A sum of squares for the Hubbard model on a triangle

The operator cᵢσ removes an electron of spin σ, with nᵢσ = c†ᵢσcᵢσ and nᵢ = nᵢ↑ + nᵢ↓. Summing over both spins, over all sites and over the bonds 1–2, 1–3, 2–3, H = −Σ t(c†ᵢσcⱼσ + h.c.) + Σ U nᵢ↑nᵢ↓. There are N particles. Enclose the lowest eigenvalue E₀ for
  (a) t = 3; U = 2; N = 4
  (b) t = 1; U = 4; N = 2

Bounds are rounded outwards (lower ones down, upper ones up). Unless stated otherwise, percentages come from the rounded numbers as printed.

(a) The aim is to write the energy as a constant plus squares A†A, whose means cannot be negative. H is unchanged by complex conjugation, ↑ ↔ ↓ and the site permutations (1 2 3) and (1 2). Average the ground state over the group that these generate, and write ≃ between operators that then have equal means. Then H ≃ −36c†₁↑c₂↑ + 6n₁↑n₁↓. Take
  A₁ = c†₁↑ + c†₂↑ + c†₃↑
    A₁†A₁ = 3 − n₁↑ − n₂↑ − n₃↑ − (c†₁↑c₂↑ + c†₁↑c₃↑ + c†₂↑c₃↑ + h.c.) ≃ 3 − 3n₁↑ − 6c†₁↑c₂↑
  A₂ = c†₃↑c†₃↓ (a Q condition, as squares of pairs c†c† are called)
    A₂†A₂ = 1 − n₃↑ − n₃↓ + n₃↑n₃↓ ≃ 1 − 2n₁↑ + n₁↑n₁↓
  (Σn − 4) ≃ −4 + 6n₁↑, whose mean is 0
Let W = 6A₁†A₁ + 6A₂†A₂ + 5(Σn − 4), and compare it with the energy term by term:
operator | coefficient in W | in H
c†₁↑c₂↑ | 6·(−6) = −36 | −36
n₁↑n₁↓ | 6 | 6
n₁↑ | 6·(−3) + 6·(−2) + 5·6 = 0 | 0
1 | 6·3 + 6 + 5·(−4) = 4 | 0
So H ≃ W − 4. As ⟨W⟩ ≥ 0, E₀ ≥ −4.

For an upper bound, take the state (unnormalized; a ket lists its sites' occupations 0, ↑, ↓ or 2, and its own creation operators stand in the order of those sites, ↑ before ↓):
  |2↑↓⟩ + |2↓↑⟩ − |↑2↓⟩ + |↑↓2⟩ − |↓2↑⟩ + |↓↑2⟩ on sites 1, 2 and 3, with ⟨c†₁↑c₂↑⟩ = ⟨c†₁↓c₂↓⟩ = ⟨c†₁↑c₃↑⟩ = ⟨c†₁↓c₃↓⟩ = ⟨c†₂↑c₃↑⟩ = ⟨c†₂↓c₃↓⟩ = 1/6, ⟨n₁↑n₁↓⟩ = ⟨n₂↑n₂↓⟩ = ⟨n₃↑n₃↓⟩ = 1/3
This gives −36·(1/6) = −6 from the hopping and 6·(1/3) = 2 from the interaction. So ⟨H⟩ = −4. The bounds meet, so E₀ = −4.

(b) Average as before. Then H ≃ −12c†₁↑c₂↑ + 12n₁↑n₁↓. Take
  A₁ = 2c₁↑ − 2n₁↓c₁↑ − 3n₂↓c₂↑ − 3n₃↓c₃↑
    A₁†A₁ = 4n₁↑ − 4n₁↑n₁↓ + 9n₂↑n₂↓ + 9n₃↑n₃↓ − (6n₂↓c†₁↑c₂↑ + 6n₃↓c†₁↑c₃↑ − 6n₁↓n₂↓c†₁↑c₂↑ − 6n₁↓n₃↓c†₁↑c₃↑ − 9n₂↓n₃↓c†₂↑c₃↑ + h.c.) ≃ 4n₁↑ + 14n₁↑n₁↓ − 24n₁↑c†₁↓c₂↓ + 42n₁↑n₂↑c†₁↓c₂↓
  A₂ = 7c†₁↑ + 6c†₂↑ + 6c†₃↑ − 2n₁↓c†₁↑ − 3n₂↓c†₂↑ − 3n₃↓c†₃↑
    A₂†A₂ = 121 − 49n₁↑ − 24n₁↓ − 36n₂↑ − 27n₂↓ − 36n₃↑ − 27n₃↓ + 24n₁↑n₁↓ + 27n₂↑n₂↓ + 27n₃↑n₃↓ − (42c†₁↑c₂↑ + 42c†₁↑c₃↑ + 36c†₂↑c₃↑ − 12n₁↓c†₁↑c₂↑ − 12n₁↓c†₁↑c₃↑ − 21n₂↓c†₁↑c₂↑ − 18n₂↓c†₂↑c₃↑ − 21n₃↓c†₁↑c₃↑ − 18n₃↓c†₂↑c₃↑ + 6n₁↓n₂↓c†₁↑c₂↑ + 6n₁↓n₃↓c†₁↑c₃↑ + 9n₂↓n₃↓c†₂↑c₃↑ + h.c.) ≃ 121 − 199n₁↑ − 240c†₁↑c₂↑ + 78n₁↑n₁↓ + 204n₁↑c†₁↓c₂↓ − 42n₁↑n₂↑c†₁↓c₂↓
  A₃ = 4n₃↓ − 5c†₃↓c₁↓ + 6n₃↑n₃↓
    A₃†A₃ = 25n₁↓ + 16n₃↓ − 25n₁↓n₃↓ + 84n₃↑n₃↓ − (20c†₁↓c₃↓ + 30n₃↑c†₁↓c₃↓ + h.c.) ≃ 41n₁↑ − 40c†₁↑c₂↑ + 84n₁↑n₁↓ − 25n₁↑n₂↑ − 60n₁↑c†₁↓c₂↓
  (Σn − 2) ≃ −2 + 6n₁↑, whose mean is 0
Let W = A₁†A₁ + A₂†A₂ + 3A₃†A₃ + 12(Σn − 2):
operator | in W | in 30H
c†₁↑c₂↑ | −240 + 3·(−40) = −360 | −360
n₁↑n₁↓ | 14 + 78 + 3·84 = 344 | 360
n₁↑ | 4 − 199 + 3·41 + 12·6 = 0 | 0
n₁↑c†₁↓c₂↓ | −24 + 204 + 3·(−60) = 0 | 0
n₁↑n₂↑c†₁↓c₂↓ | 42 − 42 = 0 | 0
n₁↑n₂↑ | 3·(−25) = −75 | 0
1 | 121 + 12·(−2) = 97 | 0
So 30H ≃ W − 97 + 16n₁↑n₁↓ + 75n₁↑n₂↑. As ⟨W⟩ ≥ 0 and products of n's have means in [0, 1] and the other terms in [−½, ½], E₀ ≥ −97/30 ≥ −3.2334.

For an upper bound, take the state:
  |200⟩ + 2|↑↓0⟩ + 2|↑0↓⟩ − 2|↓↑0⟩ − 2|↓0↑⟩ + |020⟩ + 2|0↑↓⟩ − 2|0↓↑⟩ + |002⟩ on sites 1, 2 and 3, with ⟨c†₁↑c₂↑⟩ = ⟨c†₁↓c₂↓⟩ = ⟨c†₁↑c₃↑⟩ = ⟨c†₁↓c₃↓⟩ = ⟨c†₂↑c₃↑⟩ = ⟨c†₂↓c₃↓⟩ = 8/27, ⟨n₁↑n₁↓⟩ = ⟨n₂↑n₂↓⟩ = ⟨n₃↑n₃↓⟩ = 1/27
This gives −12·(8/27) = −32/9 from the hopping and 12·(1/27) = 4/9 from the interaction. So ⟨H⟩ = −28/9 ≤ −3.1111.

Hence −3.2334 ≤ E₀ ≤ −3.1111, a gap of 3.4% of the energy that the trial state gains by hopping (3.556). Numerically (uncertified) E₀ ≈ −3.1231, so the lower bound has 90% of the slack. Of the unrounded lower bound's slack in the ground state, in shares rounded to add up, the squares in turn hold 1%, 41%, 36%, and the leftover terms 22%.